The lowest band of a hard-walled channel in a uniform magnetic field

H = −∂²/∂x² + (−i∂/∂y − A(x))² acts in the continuum strip, with ψ = 0 at x = 0 and ψ = 0 at x = 2.5. The field B = A′ is 1 for 0 < x < 2.5, and A(0) = 0. Enclose E, the bottom of the spectrum.

Bounds are rounded outwards (lower ones down, upper ones up), and the parabolas' minima are rounded down. Gaps come from the printed numbers.

Here A = x. For ψ = e^(iky)f(x), the potential for f is (A − k)², with lowest level E(k). The commutator of the two velocities gives H ≥ B ≥ 1. Keeping some kinetic energy, H ≥ −0.91∂²/∂x² + 0.3B, a potential with steps 0.3 whose spectrum starts above 1.737.

From above, take f = 5x − 2x² on 0 < x < 2.5.
x | ∫f² | ∫f′² | ∫Af² | ∫A²f²
0 to 2.5 | 625/48 | 125/6 | 3125/192 | 15625/672
The best k is ⟨A⟩ ≈ 1.2500, with energy 1.6000 + 1.7857 − 1.5625, so E ≤ 1.824.

A ranges from 0 to 2.5, and beyond those k the potential only rises. In between, E(k) − k² is a minimum of functions linear in k, so it's concave and lies above its chords. Fine step potentials bound E(k) at each node:
k | E(k) ≥ | parabola below E back to the last node (rounded) | its minimum
0 | 3.102 | – | –
1.2 | 1.781 | k² − 2.3008k + 3.1020 | 1.778 at 1.15
1.27 | 1.779 | k² − 2.4986k + 3.3393 | 1.778 at 1.249
1.5 | 1.831 | k² − 2.543913k + 3.396870 | 1.778 at 1.27
2.5 | 3.102 | k² − 2.7290k + 3.6745 | 1.831 at 1.5
The weakest stretch, 0 to 1.2, gives E ≥ 1.778.

Finite elements at k = 1.25 give E ≤ 1.778957. Adding nodes where the bound is weakest, with each E(k) bounded to five places:
nodes | weakest k | lower | gap/max abs(B) | seconds
2 | 1.25 | 1.54 | 0.24 | 0.05
4 | 1.27 | 1.7767 | 0.0023 | 0.08
7 | 1.25 | 1.778894 | 6.3e-5 | 0.1
With 7 nodes, the parabolas stay above the unrounded upper bound outside [1.2, 1.27], so any minimizing k lies there.

At k = 1.25, ⟨x⟩ ≈ 1.25, ⟨(A − k)²⟩ ≈ 0.195 and E″ ≈ 1.7 (uncertified).